Replacing the long-range repulsion in catechol by a short-range lower bound

The molecule is C₆H₆O₂, with the SMILES Oc1ccccc1O. Its eight heavy atoms, numbered in that order, have one π orbital each, and the eight bonds are 1–2–…–8 and 2–7. The Hamiltonian is H = −t Σ hᵢⱼ + Σ εᵢnᵢ + U Σ nᵢ↑nᵢ↓ + Σ Vᵢⱼ(nᵢ − zᵢ)(nⱼ − zⱼ), where hᵢⱼ = Σσ (c†ᵢσ cⱼσ + h.c.) hops along a bond. Here t = 2.4 eV and U = 8 eV. The site energy εᵢ is −10 eV on oxygens 1 and 8, and 0 elsewhere. The core charge zᵢ is 2 on atoms 1 and 8, and 1 elsewhere. The geometry is idealized as flat, with bonds of 1.4 Å, regular rings and radial bonds from the rings. The last sum has each pair of atoms once. At r Å apart, Vᵢⱼ is the screened form U/(2√(1 + 0.6117r²)) rounded to 0.01 eV, which at the shortest distances gives 2.70 eV at 1.40 Å, 1.87 eV at 2.42 Å and 1.66 eV at 2.80 Å.

E₀ is the lowest energy of this finite Pariser–Parr–Pople model with 10 π electrons. How much of the repulsion can a short-range model keep, while staying below it as an operator?

Bounds are rounded outwards (lower ones down, upper ones up), and the uniform repulsion W is rounded down. Errors come from the printed numbers.

Up to one-body terms the repulsion is ½Σᵢⱼ Vᵢⱼnᵢnⱼ, with Vᵢᵢ = U. Its rows for inequivalent atoms are:
atom 1: 8.00, 2.70, 1.87, 1.31, 1.16, 1.31, 1.87, 1.66
atom 2: 2.70, 8.00, 2.70, 1.87, 1.66, 1.87, 2.70, 1.87
atom 3: 1.87, 2.70, 8.00, 2.70, 1.87, 1.66, 1.87, 1.31
atom 4: 1.31, 1.87, 2.70, 8.00, 2.70, 1.87, 1.66, 1.16

Put xᵢ = nᵢ − ρᵢ, with ρ = (1.93, 1.01, 1.04, 1.02, 1.02, 1.04, 1.01, 1.93) rounded from the symmetry-averaged density of H's numerical ground state, so that Σxᵢ = 0; all eigenvalues below are on such neutral vectors. If V − W is positive semidefinite on them, dropping ½x·(V − W)x can only lower the energy. This is Onsager's argument, and it leaves the repulsion W and a one-body potential. The simpler model's ground state, tried in the full H, also gives an upper bound. A uniform on-site W can be as large as V's least eigenvalue, 4.618 eV, whose charge pattern is (0.17, −0.53, 0.34, −0.28, 0.28, −0.34, 0.53, −0.17). With W = 4.61 eV, the dropped term's mean in H's numerical ground state is spread over V's eigenvectors as follows.

eigenvalue v | ⟨x²⟩ along it | ½(v − 4.61)⟨x²⟩
4.618 | 0.6156 | 0.002
4.918 | 0.4672 | 0.072
5.034 | 0.4690 | 0.099
5.754 | 0.2030 | 0.116
6.006 | 0.1848 | 0.129
7.739 | 0.1621 | 0.254
8.307 | 0.1389 | 0.257

A small semidefinite program then chooses, for each of three ranges, a W that is positive semidefinite on neutral vectors and makes that mean nearly least, and V − W ⪰ 0 is checked exactly after rounding. The table has one entry of each symmetry class where some W isn't 0.

atom or pair | V | W on-site | W up to one bond | W up to two bonds
1 | 8.00 | 5.33 | 5.80 | 6.03
2 | 8.00 | 4.33 | 5.72 | 5.95
3 | 8.00 | 4.90 | 5.73 | 6.29
4 | 8.00 | 4.61 | 5.80 | 6.62
1–2 | 2.70 | 0 | 0.64 | 0.99
2–3 | 2.70 | 0 | 0.65 | 0.85
2–7 | 2.70 | 0 | 0.65 | 0.67
3–4 | 2.70 | 0 | 0.69 | 1.17
4–5 | 2.70 | 0 | 0.71 | 1.41
1–3 | 1.87 | 0 | 0 | 0.45
1–7 | 1.87 | 0 | 0 | 0.20
2–4 | 1.87 | 0 | 0 | 0.19
2–6 | 1.87 | 0 | 0 | 0.04
3–5 | 1.87 | 0 | 0 | 0.39

Each interacting model's energy is certified by Cholesky factorization in every spin sector, in about 2.1 s. The best determinant found gives −36.428 eV, which is 1.189 eV above the last row's upper bound. Errors are measured from that bound, as shares of this correlation energy.

W | largest eigenvalue of V − W | dropped term's mean in H's state | Σ⟨nᵢ↑nᵢ↓⟩ in the simpler model | E₀ ≥ | E₀ ≤ | lower bound's error
none (Hartree) | 8.31 | 6.094 | 3.36 | −45.160 | −36.136 | 634%
uniform on-site | 3.70 | 0.929 | 3.05 | −38.609 | −37.551 | 83%
on-site | 3.53 | 0.883 | 3.05 | −38.557 | −37.557 | 79%
up to one bond | 1.75 | 0.294 | 3.01 | −37.919 | −37.610 | 25%
up to two bonds | 0.99 | 0.081 | 2.99 | −37.701 | −37.616 | 7.1%
all of V | 0.00 | 0.000 | 2.99 | −37.618 | −37.617 | –

Cutting V off in the fluctuations x, while keeping the one-body potential, isn't safe. Taking U alone or U and the bonds' Vᵢⱼ as W leaves least eigenvalues of −3.38 and −3.59 eV in V − W, and gives energies of about −35.081 and −37.473 eV, both above E₀.